Landau levels with both Rashba and Dresselhaus coupling

An electron in the continuum plane has H = ½π² + (σ_xπ_y − σ_yπ_x) + 0.8(σ_xπ_x − σ_yπ_y) + 0.25σ_z, with π = p + 0.25(−y, x) for a field B = 0.5, Pauli matrices σ and ħ = m = e = 1. With n the Landau index, the parity (−1)ⁿσ_z is conserved. Enclose E, the lowest Landau level of parity −1.

Bounds, including intermediate ones, are rounded outwards (lower ones down, upper ones up). Relative gaps and percentages come from the printed numbers.

The state (n, σ_z) has energy ½(n + ½) + 0.25σ_z. The Rashba term joins (n, ↑) to (n + 1, ↓), with the squared element 2·0.5·1²(n + 1) = (n + 1). The Dresselhaus term joins (n, ↓) to (n + 1, ↑), with 0.64(n + 1). The sector is a chain with energies aᵢ and bonds bᵢ from i to i + 1:
i | n, spin | aᵢ | bᵢ²
0 | 0, ↓ | 0 | 0.64
1 | 1, ↑ | 1 | 2
2 | 2, ↓ | 1 | 1.92
3 | 3, ↑ | 2 | 4
4 | 4, ↓ | 2 | 3.2
5 | 5, ↑ | 3 | 6
6 | 6, ↓ | 3 | 4.48
7 | 7, ↑ | 4 | 8
8 | 8, ↓ | 4 | 5.76
9 | 9, ↑ | 5 | 10
10 | 10, ↓ | 5 | 7.04
11 | 11, ↑ | 6 | 12
12 | 12, ↓ | 6 | 8.32
13 | 13, ↑ | 7 | 14

Completing the square on the lowering operator leaves 0.25 + 0.25 − 2 = −1.5 for ↑ and 0.25 − 0.25 − 1.28 = −1.28 for ↓, so H ≥ −1.5.

Cutting the chain gives upper bounds. For lower bounds, Cauchy–Schwarz trades each bond b of the tail for shifts −w and −b²/w of its two sites. If the tail then stays above ε, there are at most as many levels below ε as negative pivots dᵢ = aᵢ − ε − bᵢ²/dᵢ₊₁.

Keep 6 sites, with w alternating between 2.1 and 1.4 from b₅ on. Site 6 becomes 3 − 1.4 − 6/2.1 ≥ −1.26, and site 7 becomes 4 − 2.1 − 4.48/1.4 ≥ −1.30. Every two sites these rise by 0.048 and 0.086. At ε = −1.40:
  d₅ = 4.4 − 2.1 ≈ 2.30
  d₄ = 3.4 − 3.2/2.30 ≈ 2.009
  d₃ = 3.4 − 4/2.009 ≈ 1.409
  d₂ = 2.4 − 1.92/1.409 ≈ 1.037
  d₁ = 2.4 − 2/1.037 ≈ 0.4714
  d₀ = 1.4 − 0.64/0.4714 ≈ 0.042
With no negative pivots, E ≥ −1.40. The plain cut at ε = −1.27 has
  d₅ = 4.27
  d₄ = 3.27 − 3.2/4.27 ≈ 2.5206
  d₃ = 3.27 − 4/2.5206 ≈ 1.6831
  d₂ = 2.27 − 1.92/1.6831 ≈ 1.1292
  d₁ = 2.27 − 2/1.1292 ≈ 0.499
  d₀ = 1.27 − 0.64/0.499 ≈ −0.013
With one negative pivot, E ≤ −1.27.

Keep 12 sites, with w alternating between 2.1 and 1.4 from b₁₁ on. Site 12 becomes 6 − 1.4 − 12/2.1 ≥ −1.11429, and site 13 becomes 7 − 2.1 − 8.32/1.4 ≥ −1.04286. Every two sites these rise by 0.048 and 0.086. At ε = −1.37970:
  d₁₁ = 7.3797 − 2.1 ≈ 5.2797
  d₁₀ = 6.3797 − 7.04/5.2797 ≈ 5.0462909
  d₉ = 6.3797 − 10/5.0462909 ≈ 4.3980465
  d₈ = 5.3797 − 5.76/4.3980465 ≈ 4.0700276
  d₇ = 5.3797 − 8/4.0700276 ≈ 3.4141114
  d₆ = 4.3797 − 4.48/3.4141114 ≈ 3.0674991
  d₅ = 4.3797 − 6/3.0674991 ≈ 2.4237092
  d₄ = 3.3797 − 3.2/2.4237092 ≈ 2.0594096
  d₃ = 3.3797 − 4/2.0594096 ≈ 1.43739576
  d₂ = 2.3797 − 1.92/1.43739576 ≈ 1.04395096
  d₁ = 2.3797 − 2/1.04395096 ≈ 0.4639012
  d₀ = 1.3797 − 0.64/0.4639012 ≈ 0.000096
With no negative pivots, E ≥ −1.37970. The plain cut at ε = −1.37920 has
  d₁₁ = 7.3792
  d₁₀ = 6.3792 − 7.04/7.3792 ≈ 5.425167
  d₉ = 6.3792 − 10/5.425167 ≈ 4.5359388
  d₈ = 5.3792 − 5.76/4.5359388 ≈ 4.1093416
  d₇ = 5.3792 − 8/4.1093416 ≈ 3.4324161
  d₆ = 4.3792 − 4.48/3.4324161 ≈ 3.0739969
  d₅ = 4.3792 − 6/3.0739969 ≈ 2.4273438
  d₄ = 3.3792 − 3.2/2.4273438 ≈ 2.06088654
  d₃ = 3.3792 − 4/2.06088654 ≈ 1.43828772
  d₂ = 2.3792 − 1.92/1.43828772 ≈ 1.04427933
  d₁ = 2.3792 − 2/1.04427933 ≈ 0.4640036
  d₀ = 1.3792 − 0.64/0.4640036 ≈ −0.000100
With one negative pivot, E ≤ −1.37920.

In exact arithmetic, with gaps relative to the cyclotron energy 0.5:
sites | first w | lower | upper | relative gap | seconds
1 | 1.5 | −1.6 | 0.1 | 3.4 | 0.02
2 | 2 | −1.5 | −0.4 | 2.2 | 0.03
3 | 1.4 | −1.42 | −0.84 | 1.2 | 0.03
4 | 2 | −1.41 | −1.03 | 0.76 | 0.03
5 | 1.4 | −1.41 | −1.19 | 0.44 | 0.03
6 | 2.1 | −1.40 | −1.27 | 0.26 | 0.04
8 | 2.1 | −1.384 | −1.353 | 0.062 | 0.03
10 | 2.1 | −1.3802 | −1.3754 | 0.0096 | 0.03
12 | 2.1 | −1.37970 | −1.37920 | 0.0010 | 0.04
15 | 1.4 | −1.3796517 | −1.3796444 | 1.5e-5 | 0.03
18 | 2 | −1.379650951 | −1.379650884 | 1.3e-7 | 0.04
22 | 2 | −1.37965094956 | −1.37965094950 | 1.2e-10 | 0.04

The eigenstate's weights on sites 0 to 11 are about 0.0406, 0.1207, 0.2216, 0.2059, 0.1941, 0.1057, 0.0674, 0.0259, 0.0125, 0.0037, 0.0014 and 3.5e-4, with the rest further along (uncertified). The unrounded weights of all sites give ⟨σ_z⟩ ≈ −0.075. Second-order perturbation theory from site 0 gives 0 − 0.64/1 ≈ −0.640, which is above the best upper bound by 148% of 0.5.

The first three levels of each parity:
parity | level | lower | upper
+1 | 1 | −1.38000 | −1.37999
+1 | 2 | −0.88595 | −0.88594
+1 | 3 | −0.39053 | −0.39052
−1 | 1 | −1.37966 | −1.37965
−1 | 2 | −0.88407 | −0.88406
−1 | 3 | −0.39499 | −0.39498
The ground level has parity +1, and the first gap lies between 0.00033 and 0.00035, against 0.5 without spin–orbit coupling.